Frustrating spins 1/2 and 1 on a 9-site fragment of the face-centred cubic lattice

Sites 1…7, 9 have spin s = 1; site 8 has spin s = 1/2. H = Σ J Sᵢ·Sⱼ over 16 bonds:
J = 4 on 1–4, 2–4, 3–4, 4–5, 4–7, 5–6, 7–9
J = 3 on 4–8, 6–8, 8–9
J = x on 1–2, 1–3, 2–3, 5–7, 5–8, 7–8
As x rises from 0, bound the first point x* at which the ground state's total spin changes.

Bounds are rounded outwards (lower ones down, upper ones up), and the intercepts and slopes of the states' lines are rounded up. Percentages come from the printed bounds.

Write H = A + xB. For x ≤ 0, Lieb–Mattis applies to the sublattices {1,2,3,5,7,8} and {4,6,9}, of spins 5×1 + 1/2 = 11/2 and 3×1 = 3, so S = 5/2. Let E be the lowest energy with S = 5/2, and F that of the other 8 sectors. Certified diagonalization (0.2 s) gives, at x = 0:
S | multiplets | energy ≥ | slope ⟨B⟩ ≤
1/2 | 323 | −33.721 | −0.337
3/2 | 512 | −37.437 | 1.657
5/2 | 518 | −41.272 | 4.654
7/2 | 392 | −37.586 | 4.771
9/2 | 230 | −32.277 | 4.810
11/2 | 104 | −24.673 | 4.922
The 3 sectors left out have energy ≥ −15.039.

Split B into solvable pieces, with S(…) summing spins:
  0.5 S(1,2,3)² ≥ 0
  0.5 S(5,7,8)² ≥ 0.5×(1/2)×(3/2) = 0.375
Subtract the squares' s(s+1) terms, 2.5×2 + 0.5×0.75 = 5.375. So B ≥ 0.375 − 5.375 = −5. By Weyl, F ≥ −37.586 − 5x while E's state at x = 0 gives E ≤ −41.271 + 4.654x, so x* ≥ 3.685/9.654 ≥ 0.381.

E and F are concave, so they lie above their chords and below their states' lines ⟨A⟩ + x⟨B⟩. The spin holds while one of E's lines is under F's chords, and has changed once one of F's lines is under E's chords. A coarse scan first finds the spin changed at x = 1.5, so start there.
x = 1.5: E ≥ −34.496 with line −40.995 + 4.334x, and F ≥ −35.151 (S = 3/2) with line −37.169 + 1.346x.
  −40.995 + 4.334x minus F's chord is −3.409 at 0 and 0.657 at 1.5, so x* ≥ 1.5×3.409/4.066 ≥ 1.257.
  −37.169 + 1.346x minus E's chord is 4.103 at 0 and −0.654 at 1.5, so x* ≤ 1.5×4.103/4.757 ≤ 1.294.
x = 1.28: E ≥ −35.456 with line −41.088 + 4.401x, and F ≥ −35.454 (S = 3/2) with line −37.259 + 1.411x.
  [0, 1.28] is safe: at worst, at 1.28, −35.4547 < −35.4540.
  −41.088 + 4.401x minus F's chord is −0.00072 at 1.28 and 0.6645 at 1.5, so x* ≥ 1.28 + 0.22×0.00072/0.66522 ≥ 1.2802.
  −37.259 + 1.411x minus E's chord is 0.00308 at 1.28 and −0.6465 at 1.5, so x* ≤ 1.28 + 0.22×0.00308/0.64958 ≤ 1.2811.

So 1.2802 ≤ x* ≤ 1.2811. The width is 0.070% of the lower end, and Weyl's bound reached 30% of that end. To first order in x, S = 3/2 would cross at (−37.437 + 41.272)/(4.654 − 1.657) ≈ 1.28. Classical spins start to cant near 1.33. Further diagonalization finds a ground state with S = 3/2 at x = 1.29 and 1.5; S = 1/2 at x = 3, 4.5, 6, 9, 15 and 30.